The low levels of Li₂H₄⁹⁺ as a piece of the face-centred cubic lattice

Nuclei 1–6, of charges 1, 3, 1, 3, 1, 1, are fixed at (0,0,0), (0,0,2), (0,1,1), (0,2,2), (1,1,2) and (2,2,2), in units of 1.2/√2. An electron in ℝ³, at distances r₁, …, r₆ from them, has H = −½Δ − 1/r₁ − 3/r₂ − 1/r₃ − 3/r₄ − 1/r₅ − 1/r₆ in atomic units. Which levels lie below −4.96125, and in what order?

Bounds are rounded outwards (lower ones down, upper ones up). Gaps come from the printed bounds.

The point group C₂ makes the sites within {1,6}, {2,4} and {3,5} equivalent. Its 2 symmetry sectors are named here by a function that belongs to each, about the centroid, (s) being the invariant one. The second level of (s) is called 2(s). One s orbital on each of the 6 sites spans 3×(s) and 3×(y), and the 18 p orbitals span 9×(s) and 9×(y).

The table gives the distances Rᵢⱼ and, from their unrounded values, the potential of the other charges Zⱼ and ⟨H⟩ (rounded up) in each nucleus's own 1s orbital.
site | to 1 | to 2 | to 3 | to 4 | to 5 | to 6 | Σ Zⱼ/Rᵢⱼ | 1s energy
1 | 0 | 1.70 | 1.2 | 2.4 | 2.08 | 2.94 | 4.67 | −4.78
2 | 1.70 | 0 | 1.2 | 1.70 | 1.2 | 2.4 | 4.44 | −8.93
3 | 1.2 | 1.2 | 0 | 1.2 | 1.2 | 2.08 | 7.15 | −6.29

By Birman–Schwinger, the levels below −(3.15)²/2 are as many as the eigenvalues above 3.15 of Σ ZᵢPᵢₙ/n, where Zᵢ is site i's charge and Pᵢₙ projects on its shell n of Sturmians (hydrogen orbitals with exponent 3.15) in the inner product of −½Δ + 4.96125. Past shell N, replacing 1/n by 0 can only lower that count, and by 1/(N+1) only raise it. The larger count is finite once 10/(N+1) < 3.15, from N = 3 on. Interval arithmetic gives these numbers of levels in each sector, and of states in all:
N | (s) | (y) | states | time
2 | ≥1 | ≥0 | ≥1 | 4 ms
3 | 1–6 | 1–5 | 2–11 | 10 ms
4 | 2–4 | 2–3 | 4–7 | 20 ms
6 | 3 | 2 | 5 | 70 ms
So exactly 5 states, not counting spin, lie below −4.96125.

Moving the exponent from 3.15 until a count changes encloses each level E.
level | N=4 (0.1 s) | N=6 (0.2 s) | N=9 (2.0 s) | functions | last gap/(−E)
1(s) | [−10.4, −8.2] | [−9.65, −9.01] | [−9.46, −9.24] | 855 | 2%
2(s) | [−7.04, −5.40] | [−6.62, −6.10] | [−6.48, −6.32] | 855 | 3%
3(s) | [−5.62, −3.96] | [−5.38, −5.00] | [−5.301, −5.221] | 855 | 2%
1(y) | [−10.1, −7.0] | [−9.17, −8.13] | [−8.90, −8.56] | 855 | 4%
2(y) | [−6.18, −5.34] | [−6.06, −5.94] | [−6.038, −6.019] | 855 | 0.3%
Of 6 pairs of levels in different sectors, these columns order 2, 5 and 6. N = 9 proves 1(s) < 1(y) < 2(s) < 2(y) < 3(s).

The first excitation, to 1(y), costs between 0.340 and 0.900.

With all lengths times 0.5, N = 9 gives 1(s) in [−14.842, −14.786], 1(y) in [−11.21, −11.09], 2(s) in [−8.564, −8.535], 2(y) in [−8.640, −8.628] and 3(s) in [−6.527, −6.511]. So on the way 2(s) crosses 2(y).